Glauber dynamics of the Ising antiferromagnet on the kagome lattice

Every site of the kagome lattice (each site has 4 neighbours) has a spin + or −. A configuration's weight has a factor 3/5 per bond with equal spins. At rate 1 each site is redrawn given the rest. Bound the generator's least nonzero decay rate Δ, for all large periodic systems whose sides are multiples of 6 cells.

All bounds and ranges are rounded outwards (lower limits down, upper ones up). The percentage width comes from the printed bounds.

Dobrushin's bound. A one-site difference between two coupled copies heals at rate 1. It spreads to a neighbour no faster than its influence, the total variation by which it changes that neighbour's law. So Δ ≥ 1 − Σ influence. Throughout, outside neighbours are treated as independent, even if shared or adjacent, which only adds cases. A site's law, as one neighbour (the partner) changes, with one row for each value of its odds:
other neighbours | odds +:− without the partner | P(+) if the partner is +, − | influence
+++ | 27:125 | 81/706, 9/34 | 900/6001
++− | 3:5 | 9/34, 1/2 | 4/17
+−− | 5:3 | 1/2, 25/34 | 4/17
−−− | 125:27 | 25/34, 625/706 | 900/6001
Here 1 − (4·4/17) gives Δ ≥ 1/17.

Pairs. Minus the generator is a sum H of projectors hₓ = 1 − (conditional average over site x), which commute unless adjacent, so H² ≥ H + Σ{h,h′} over bonds. Also {h,h′} ≥ −c(h + h′), with c the two sites' maximal correlation given the rest. The largest distinct values:
their odds without each other | joint weights | c²
3:5, 3:5 | [[9,25], [25,25]] | 400²/(34·50·34·50) = 16/289
So the largest c equals the largest influence, and this gains nothing on Dobrushin.

The coefficient of h may depend on the other sites, which h leaves alone. An exact check shows {h,h′} + ah + a′h′ ≥ 0 with these a, listed by the site's odds without its partner, for partner +, −:
27:125 → 0.226, 0.139; 125:27 → 0.139, 0.226; 3:5 → 0.255, 0.226; 5:3 → 0.226, 0.255
Over its bonds, a site's a add up to 4·0.226 = 0.904 amid ++++; 0.139 + 3·0.255 = 0.904 amid +++−; 2·0.226 + 2·0.226 = 0.904 amid ++−−; 0.139 + 3·0.255 = 0.904 amid +−−−; 4·0.226 = 0.904 amid −−−−. The largest possible sum is 0.904, so Δ ≥ 0.096.

Clusters. A semidefinite program shares the products in H² among the bonds and the connected sets of k sites, so that each set's Σb{h,h′} + Σah is ≥ 0 for every boundary. Then Δ ≥ 1 − Σa, summed over the sets that contain a site.
k | shapes | boundary cases | Δ ≥ (each a constant) | Δ ≥ (each a depends on the neighbours) | unknowns in the latter | seconds
2 | 1 | 10 | 0.0588 | 0.0989 | 8 | 0.02
3 | 2 | 50 | 0.529 | 0.539 | 37 | 0.1
4 | 2 | 136 | 0.532 | 0.544 | 68 | 1
5 | 4 | 517 | 0.539 | 0.553 | 154 | 36
Without the positive products of non-neighbours, k = 5 gives 0.550.

Upper bound. Δ ≤ ⟨H²⟩/⟨H⟩ for any test function. Take Σεₓuₓ, with u = 1, −1 on +, − and ε having phases in multiples of π/3 whose differences have mean cosine −1/2 (averaging over the pattern's symmetric images gives every such bond that mean). With dₓ = hₓuₓ, the ratio is 1 + 2Σ_bonds Re(ε*ε′)⟨dd′⟩/Σ_sites |ε|²⟨d²⟩. Each average lies between its extremes over all boundary conditions of a surrounding patch:
patch | ⟨d²⟩ | ⟨dd′⟩ | Δ ≤
7 sites (0.01 s) | 0.771 to 0.862 | 0.162 to 0.189 | 0.625
10 sites (0.01 s) | 0.795 to 0.854 | 0.169 to 0.188 | 0.605
14 sites (0.01 s) | 0.821 to 0.84 | 0.173 to 0.184 | 0.589
20 sites (0.3 s) | 0.829 to 0.836 | 0.178 to 0.181 | 0.575
Per cell, the last is 1 + (−6·0.178)/(3·0.836). So 0.553 ≤ Δ ≤ 0.575, a width of 3.8% of the upper bound.